Bounds from concavity in the spinless t–V model on the chain of linked pentagons at n = 1/2

Spinless fermions move on an infinite one-dimensional lattice with sites A, B, C, D and E in each cell. Each cell's bonds, with the far end's cell offset in brackets, are of four types:
  α (in pentagons): A–B, C–D
  β (in pentagons): A–E, D–E
  γ (in pentagons): B–C
  δ (links): D–A(1)
Coordination numbers are 3 for A and D, and 2 for B, C and E.

  H = Σ_bonds [−t T_ij + V q_i q_j],

with T_ij = c†_i c_j + h.c. and q_i = n_i − ½. Here t = 1 and V = 0.5. There are n = 1/2 fermions per site, or 5/2 per cell, and e is the ground-state energy per site. What do energy bounds at other values of V prove about w = ⟨∂H/∂V⟩ per site, in any ground state at V = 0.5?

Bounds on e and w are rounded outwards (lower ones down, upper ones up). Gaps come from the printed numbers.

Here w = 0.4⟨q_i q_j on α bonds⟩ + 0.4⟨q_i q_j on β bonds⟩ + 0.2⟨q_i q_j on γ bonds⟩ + 0.2⟨q_i q_j on δ bonds⟩, averaged over equivalent terms. The ground state at V = 0.5 is a trial state at any other V, so e(V) ≤ e(0.5) + (V − 0.5)w. A lower bound at a larger V therefore limits w from below, and one at a smaller V from above.

Lower bounds come from Anderson's argument. In a symmetry-averaged state equivalent terms have equal means, so one cell of H − μ Σ q_i has the same mean as any cluster operator h with the same total coefficient for each type of term. That mean is at least the lowest level of h over all particle numbers. The equivalent sites are A ~ D and B ~ C. The coefficients are optimized on the sites A0 B0 C0 D0 E0 A1, and then on A0 B0 C0 D0 E0 A1 B1 C1 D1 E1 A2 B2 E2, in 2 s a point. Sites are named by position, so B1 is site B of cell 1. Upper bounds are from matrix-product states of bond dimension up to 56. The gap between the two is given relative to the energy that the upper bound gains over uncorrelated sites, filled at random. These have energy 0.

At V = 0.5, with sites numbered from 1 as listed, the coefficients on six sites, at μ = −0.53, round to
  h = −0.7 T_12 − 1.3 T_34 − 0.48 T_15 − 1.52 T_45 − T_23 − T_46 + 0.31 q_1 q_2 + 0.69 q_3 q_4 + 0.35 q_1 q_5 + 0.65 q_4 q_5 + 0.5 q_2 q_3 + 0.5 q_4 q_6 + 0.36 q_1 + 0.66 q_4 + 0.04 q_6 + 0.52 q_2 + 0.54 q_3 + 0.53 q_5.
With 0, 1, 2, … fermions the lowest levels are about −0.58, −3.09, −3.852, −3.853, −3.49, −1.52, 2.07. The proved minimum gives e ≥ −3.8533/5 ≥ −0.7707.

At V = 1, the coefficients on six sites, at μ = −0.58, round to
  h = −0.69 T_12 − 1.31 T_34 − 0.45 T_15 − 1.55 T_45 − T_23 − T_46 + 0.7 q_1 q_2 + 1.3 q_3 q_4 + 0.69 q_1 q_5 + 1.31 q_4 q_5 + q_2 q_3 + q_4 q_6 + 0.37 q_1 + 0.7 q_4 + 0.09 q_6 + 0.56 q_2 + 0.6 q_3 + 0.58 q_5.
The levels are about 0.05, −3.11, −4.182, −4.176, −3.75, −1.43, 2.95. The proved minimum gives e ≥ −4.1825/5 = −0.8365. A separate certificate, not shown, has less rounded coefficients, and its own minimum over all particle numbers gives −0.8354.

The table's other lower bounds, including all those on 13 sites, come from separate certificates that are not shown. Unless stated otherwise, what follows uses the better lower bound in each row.
V | lower bound, 6 sites | lower bound, 13 sites | upper bound | gap
0 | −0.7113 | −0.6769 | – | –
0.125 | −0.7256 | −0.6900 | – | –
0.25 | −0.7404 | −0.7035 | −0.6937 | 1.4%
0.375 | −0.7554 | −0.7173 | – | –
0.5 | −0.7707 | −0.7316 | −0.7209 | 1.5%
0.75 | −0.8024 | −0.7610 | – | –
1 | −0.8354 | −0.7918 | −0.7797 | 1.6%
1.5 | −0.9044 | −0.8570 | – | –
2 | −0.9773 | −0.9266 | – | –

The chords from V = 0.5 are:
  to 0: w ≤ (−0.7209 + 0.6769)/0.5 ≤ −0.088
  to 0.125: w ≤ (−0.7209 + 0.6900)/0.375 ≤ −0.082
  to 0.25: w ≤ (−0.7209 + 0.7035)/0.25 ≤ −0.069
  to 0.375: w ≤ (−0.7209 + 0.7173)/0.125 ≤ −0.028
  to 0.75: w ≥ (−0.7610 + 0.7209)/0.25 ≥ −0.161
  to 1: w ≥ (−0.7918 + 0.7209)/0.5 ≥ −0.142
  to 1.5: w ≥ (−0.8570 + 0.7209) ≥ −0.137
  to 2: w ≥ (−0.9266 + 0.7209)/1.5 ≥ −0.138
So −0.137 ≤ w ≤ −0.088, from V = 1.5 and 0. The trial state has −0.112 (uncertified). With six sites the range is −0.171 to −0.019. The short chord to 0.75 is not the best, and over so small a step the gap 0.0107 amounts to 0.043 in w.

At V = 0.25 the best chords go to 1.5 and 0: w ≥ (−0.8570 + 0.6937)/1.25 ≥ −0.131 and w ≤ (−0.6937 + 0.6769)/0.25 ≤ −0.067, against −0.106 in the trial state.
At V = 1 the best chords go to 2 and 0: w ≥ (−0.9266 + 0.7797) ≥ −0.147 and w ≤ (−0.7797 + 0.6769) ≤ −0.102, against −0.123 in the trial state.
These two ranges overlap, so they do not prove that w changes at all. Concavity also fills in the table: e(0.625) is at least the average of −0.7316 and −0.7610, so at least −0.7463, and at most −0.7209 + 0.125 × (−0.088) ≤ −0.7319.